Counting the levels of a shifted logarithmic potential

In the continuum in three dimensions, H = −∇² + V(r) (ħ = 1, mass ½), with V(r) = 0.5 ln(1 + r). For E = 1.6, 1.5 and 1.3, limit the number N(ℓ) of levels below E with angular momentum ℓ, and the total Σ(2ℓ + 1)N(ℓ).

Limits and their constants are rounded outwards to the digits shown (lower ones down, upper ones up), before being turned into whole counts. The tables' limits and the percentages come from the printed numbers.

In t = ln r, N(ℓ) counts the levels of −d²/dt² − q below −λ², where λ = ℓ + ½ and q = r²(E − V). At E = 1.6, q = 1.6r² − 0.5r² ln(1 + r), which peaks at r ≈ 14 and vanishes at 23.5. As q ≤ 48.28 ≤ 7.5², only ℓ ≤ 6 can count (Hardy). Each nodal interval needs its own share of ∫q₊^p dt, where q₊ = max(q, 0) (Bargmann for p = 1, otherwise Glaser–Martin–Grosse–Thirring):
∫q₊ dt ≈ 64.139, times 1/2, gives N ≤ 32.07/λ
∫q₊² dt ≈ 2112.0, times 3/16, gives N ≤ 396.0/λ³
∫q₊⁴ dt ≈ 3415400, times 945/8192, gives N ≤ 394000/λ⁷
∫√q₊ dt ≈ 13.933, times 2/π, gives N ≤ 8.88, as V is monotonic (Calogero–Cohn)
Solvable wells in t, with y ∝ r^b, give both limits. Morse's c + A(2y − y²) has ⌈(√A − √(λ² − c))/|b| − ½⌉ levels. Pöschl and Teller's c + Ay/(1 + y)² has ⌈(√(A + b²/4) − 2√(λ² − c))/b − ½⌉ levels. A negative count means none. Interval arithmetic proves:
(a) Aimed at ℓ = 0, y = (r/14)^(3/2) allows q ≥ −0.9 + 48(2y − y²), so N ≥ ⌈4.118 − 2√(λ² + 0.9)/3⌉.
(b) Aimed at ℓ = 4, y = (r/13)³ allows q ≤ 9.11 + 168y/(1 + y)², so N ≤ ⌈3.850 − 2√(λ² − 9.11)/3⌉ for λ² > 9.11.
(c) Aimed at ℓ = 0, y = r/14 allows q ≤ 49(2y − y²), so N ≤ ⌈6.500 − λ⌉.
The table has the three integral limits that depend on λ, which are to be rounded down, and the lettered ones, which are to be rounded up. Then come the range that all the limits prove, Calogero and Cohn's included, and the true N from a validated node count.
ℓ | p=1 | p=2 | p=4 | (a) | (b) | (c) | proved | N
0 | 64.2 | 3170 | 50500000 | 3.40 | none | 6.00 | 4–6 | 4
1 | 21.4 | 118 | 23100 | 2.93 | none | 5.00 | 3–5 | 4
2 | 12.9 | 25.4 | 646 | 2.33 | none | 4.00 | 3–4 | 3
3 | 9.17 | 9.24 | 61.3 | 1.70 | 2.67 | 3.00 | 2–3 | 2
4 | 7.13 | 4.35 | 10.6 | 1.05 | 1.63 | 2.00 | 2 | 2
5 | 5.84 | 2.39 | 2.59 | 0.39 | 0.79 | 1.00 | 1 | 1
6 | 4.94 | 1.45 | 0.81 | −0.27 | 0.02 | 0.00 | 0 | 0
The total, 74, is bracketed by 4 + 9 + 15 + 14 + 18 + 11 = 71 and 6 + 15 + 20 + 21 + 18 + 11 = 91. For ℓ ≤ 6, Bargmann alone allows 420, and all the integrals 186. Numerically, as λ rises from ½, N drops at λ ≈ 1.65, 3.24, 4.76 and 6.23. These have Σλ ≈ 15.88 and Σλ³ ≈ 388.2, which are 50% and 98% of their Lieb–Thirring limits, 32.07 and 396.0.

At E = 1.5, q = 0.5r²(3 − ln(1 + r)), which peaks at r ≈ 12 and vanishes at 19.1. As q ≤ 31.38 ≤ 6.5², only ℓ ≤ 5 can count. The integrals are about 41.511, 888.65, 607130 and 11.182, so N ≤ 20.76/λ, 166.7/λ³, 70040/λ⁷ and 7.12.
(a) Aimed at ℓ = 0, y = (r/12)^(3/2) allows q ≥ −0.28 + 30(2y − y²), so N ≥ ⌈3.151 − 2√(λ² + 0.28)/3⌉.
(b) Aimed at ℓ = 4, y = (r/11)⁴ allows q ≤ 13.56 + 76y/(1 + y)², so N ≤ ⌈1.737 − √(λ² − 13.56)/2⌉ for λ² > 13.56.
(c) Aimed at ℓ = 0, y = r/11 allows q ≤ 32(2y − y²), so N ≤ ⌈5.157 − λ⌉.
ℓ | p=1 | p=2 | p=4 | (a) | (b) | (c) | proved | N
0 | 41.6 | 1340 | 8970000 | 2.66 | none | 4.66 | 3–5 | 3
1 | 13.9 | 49.4 | 4100 | 2.09 | none | 3.66 | 3–4 | 3
2 | 8.31 | 10.7 | 115 | 1.44 | none | 2.66 | 2–3 | 2
3 | 5.94 | 3.89 | 10.9 | 0.79 | none | 1.66 | 1–2 | 1
4 | 4.62 | 1.83 | 1.88 | 0.13 | 0.45 | 0.66 | 1 | 1
5 | 3.78 | 1.01 | 0.47 | −0.54 | −0.30 | −0.34 | 0 | 0
The total, 38, is bracketed by 3 + 9 + 10 + 7 + 9 = 38 and 5 + 12 + 15 + 14 + 9 = 55.

At E = 1.3, q = 1.3r² − 0.5r² ln(1 + r), which peaks at r ≈ 7.7 and vanishes at 12.5. As q ≤ 12.95 ≤ 4.5², only ℓ ≤ 3 can count. The integrals are about 16.9522, 149.84, 17438 and 7.1064, so N ≤ 8.477/λ, 28.10/λ³, 2012/λ⁷ and 4.53.
(a) Aimed at ℓ = 0, y = (r/7.7)^(3/2) allows q ≥ −0.25 + 13(2y − y²), so N ≥ ⌈1.903 − 2√(λ² + 0.25)/3⌉.
(b) Aimed at ℓ = 2, y = (r/6.8)⁴ allows q ≤ 4.03 + 44y/(1 + y)², so N ≤ ⌈1.233 − √(λ² − 4.03)/2⌉ for λ² > 4.03.
(c) Aimed at ℓ = 0, y = (r/5.6)^(5/2) allows q ≤ 0.14 + 68y/(1 + y)², so N ≤ ⌈2.837 − 4√(λ² − 0.14)/5⌉.
ℓ | p=1 | p=2 | p=4 | (a) | (b) | (c) | proved | N
0 | 16.96 | 225 | 258000 | 1.43 | none | 2.58 | 2–3 | 2
1 | 5.66 | 8.33 | 118 | 0.84 | none | 1.68 | 1–2 | 1
2 | 3.40 | 1.80 | 3.30 | 0.20 | 0.49 | 0.86 | 1 | 1
3 | 2.43 | 0.66 | 0.32 | −0.46 | −0.20 | 0.06 | 0 | 0
The total, 10, is bracketed by 2 + 3 + 5 = 10 and 3 + 6 + 5 = 14.